Casimir inequalities for the spin-½ Heisenberg two-leg ladder

Each cell n ∈ ℤ has spins aₙ and bₙ of length ½ (ħ = 1), and

H = Σₙ [aₙ·aₙ₊₁ + bₙ·bₙ₊₁ + aₙ·bₙ].

Bound the ground-state energy per cell, e, in exact rationals by adding angular momenta.

Bounds and percentage ranges are rounded outwards (lower ends down, upper ends up). The gap and percentages come from the printed bounds.

Averaged over n, let x = ⟨aₙ·aₙ₊₁ + bₙ·bₙ₊₁⟩/2 and y = ⟨aₙ·bₙ⟩, so that e = 2x + y. A block here is two groups of spins, with one coupling inside each and one between them. The pairs in a group of total length A add up to [A(A + 1) − Σs(s + 1)]/2, and groups of lengths A ≥ B have a scalar product in [−B(A + 1), AB]. A block's lowest level, averaged over its images under the lattice's symmetries, is a linear inequality on the means, and a linear program combines these.

Single bonds give x ≥ −3/4 and y ≥ −3/4, so e ≥ −3/2 − 3/4 = −9/4 = −2.25.

Blocks of three spins:
- a₂·(a₁ + a₃) ≥ −½×(1 + 1), so x ≥ −1/2 (the last optimum had −3/4).
- a₁·(b₁ + a₂) ≥ −½×(1 + 1), so x + y ≥ −1 (was −3/2).
Then e = x + (x + y) ≥ −1/2 − 1 = −3/2 = −1.5. An optimal point is x = −1/2, y = −1/2.

Blocks of four spins:
- a₂·(a₁ + b₂ + a₃) ≥ −½×(3/2 + 1), so 2x + y ≥ −5/4 (was −3/2).
Then e = (2x + y) ≥ −5/4 = −1.25. An optimal point is x = −1/4, y = −3/4. Such blocks of five or six gain nothing in x and y alone.

All two-group blocks of up to six among seven consecutive spins (ordered a₁, b₁, a₂, …), with 7 unknowns, stay at −5/4.

From above, take products of blocks in which two groups at full length are coupled to their least total spin. The projection theorem gives the moments, and a bond between blocks has their product. Periods of 1, 2, 3 and 4 cells were searched.
- Single spins, repeated every two cells: point a₁, b₂ up and b₁, a₂ down. Then x = −1/4 and y = −1/4, so e ≤ −3/4 = −0.75.
- Pairs: nothing lower was found.
- Up to five spins, repeated every two cells: couple a₁ + b₂ (spin 1) with b₁ + a₂ (spin 1) to a singlet, so that, for example, ⟨a₁·b₁⟩ = −1/2. Then x = (−2×1/2 + 2×0)/4 = −1/4 and y = −1/2, so e ≤ −1.

Numerically, weighted clusters of 13 spins certify e ≥ −1.1655 (1 s for the best cluster tried), and a matrix-product state of bond dimension 32 certifies e ≤ −1.1560 (0.4 s). The gap between the rational bounds −5/4 and −1 is 0.250, about 22% of |e| ≈ 1.1560. By the numerical bounds, the rational lower bound's own error is 33 to 38% of that gap.

The matrix-product state has x = −0.350 and y = −0.456 (uncertified).

With coupling J on the y bonds, e = 2x + Jy. The inequalities above give:

J | optimal x, y | e ≥
0 to 1 | −1/2, −1/4 | −1 − (1/4)J
1 to 4 | −1/4, −3/4 | −1/2 − (3/4)J